Barta's bound for the Heisenberg model on a tube of 3 stacked hexagons

For 18 spins 1/2, H = Σ Sᵢ·Sⱼ over 30 bonds: the path 1–2–…–6, the path 7–8–…–12, the path 13–14–…–18, 1–6, 1–7, 2–8, 3–9, 4–10, 5–11, 6–12, 7–12, 7–13, 8–14, 9–15, 10–16, 11–17, 12–18, 13–18. Bound the lowest energy E with total Sᶻ = 0, and the step from E to the lowest energy with Sᶻ = 1.

Bounds are rounded outwards (lower ones down, upper ones up) unless marked “about”. Errors and the step's range come from the printed bounds.

Rotating the sublattice {1,3,5,8,10,12,13,15,17} by π about z (Marshall) makes every exchange element −1/2, so E ≥ min Hψ/ψ for any ψ > 0 on the 48,620 configurations with 9 spins down. By Lieb–Mattis the ground state has spin (9 − 9)/2 = 0, so E is its energy. If a counts antiparallel bonds, ψ = 1 has Hψ/ψ = 7.5 − a. As a is at most 30 and averages 30×2×9×9/(18×17) = 270/17, −22.5 ≤ E ≤ −8.382.

Take ψ = tᵃ with t = 1.27. Exchanging an antiparallel bond's spins adds −½t^(the change in a) to the diagonal energy. The worst configuration at 12 of the 21 values of a:
a | configurations | down spins of the worst | Hψ/ψ
30 | 2 | {1,3,5,8,10,12,13,15,17} | −7.5 − ½(12t⁻⁴ + 12t⁻⁵ + 6t⁻⁶) ≥ −12.338
25 | 24 | {1,3,5,8,10,11,12,13,15} | −5 − ½(t⁵ + 2t⁻¹ + 4t⁻² + 2t⁻³ + 8t⁻⁴ + 6t⁻⁵ + 2t⁻⁶) ≥ −11.852
23 | 216 | {1,3,5,8,9,11,12,13,16} | −4 − ½(2t + 4 + 2t⁻¹ + 6t⁻² + 3t⁻³ + 4t⁻⁴ + 2t⁻⁵) ≥ −11.722
21 | 960 | {2,4,6,8,10,11,12,13,15} | −3 − ½(t³ + 2t + 6 + t⁻¹ + 6t⁻² + 3t⁻³ + 2t⁻⁴) ≥ −11.665
19 | 3384 | {2,3,5,7,10,11,12,13,15} | −2 − ½(t⁵ + t² + 4t + 4 + 2t⁻¹ + 5t⁻² + 2t⁻³) ≥ −11.824
18 | 4868 | {1,3,5,7,9,11,13,15,17} | −1.5 − ½(6t² + 12) ≥ −12.339
17 | 6936 | {1,3,4,7,10,11,12,13,15} | −1 − ½(t⁶ + t³ + t² + 4t + 6 + t⁻¹ + 2t⁻² + t⁻³) ≥ −11.727
15 | 7112 | {3,5,7…13} | −½(3t⁵ + t³ + 4t + 4 + t⁻¹ + 2t⁻²) ≥ −11.534
13 | 4272 | {3,4,7…13} | 1 − ½(3t⁵ + 2t³ + 2t² + 4t + 2) ≥ −11.158
11 | 1008 | {1,2,3,7…12} | 2 − ½(3t⁵ + 4t³ + 2t² + 2t) ≥ −9.936
9 | 288 | {1,2,3,4,7,8,9,10,13} | 3 − ½(t⁶ + t⁵ + 3t⁴ + 2t³ + t² + 1) ≥ −8.007
6 | 6 | {1,2,3,7,8,9,13,14,15} | 4.5 − ½(2t⁶ + 4t⁴) ≥ −4.899
The other values of a give at least −12.077, so E ≥ −12.339. Raising t worsens the row a = 18, and lowering it a = 30. Numerically, those values of a hold 7.0% and 11% of the true state's weight.

For comparison, H is the sum of the stars of 3 and 4 bonds around {1,3,5,8,10,12,13,15,17}, with the minima −(3 + 2)/4 and −(4 + 2)/4, so E ≥ −6×1.25 − 3×1.5 = −12.

The eigenvector certifies −10.98645 ≤ E ≤ −10.98644. Barta's and Rayleigh's bounds, each optimized, with parameters counted after symmetry and errors relative to that upper end:
  tᵃ (1 parameter, 0.2 s): −12.339 (12%) and −10.662 (3.0%)
  a factor per bond (3 parameters, 0.2 s): −11.974 (9.0%) and −10.715 (2.5%)
  + pairs at distance 2 (7 parameters, 0.2 s): −11.916 (8.5%) and −10.802 (1.7%)
  + all pairs (12 parameters, 0.3 s): −11.566 (5.3%) and −10.865 (1.1%)
Rayleigh's best t is about 1.375, and at its unrounded value Barta's bound is about −14.7.

With 8 spins down, such functions give [−11.151, −10.484]. So by them alone the singlet–triplet gap lies between −11.151 + 10.865 = −0.286 and −10.484 + 11.566 = 1.082, which doesn't even show its sign. That sector's eigenvector certifies [−10.53521, −10.53520], and the two eigenvectors narrow the difference to [0.45123, 0.45125].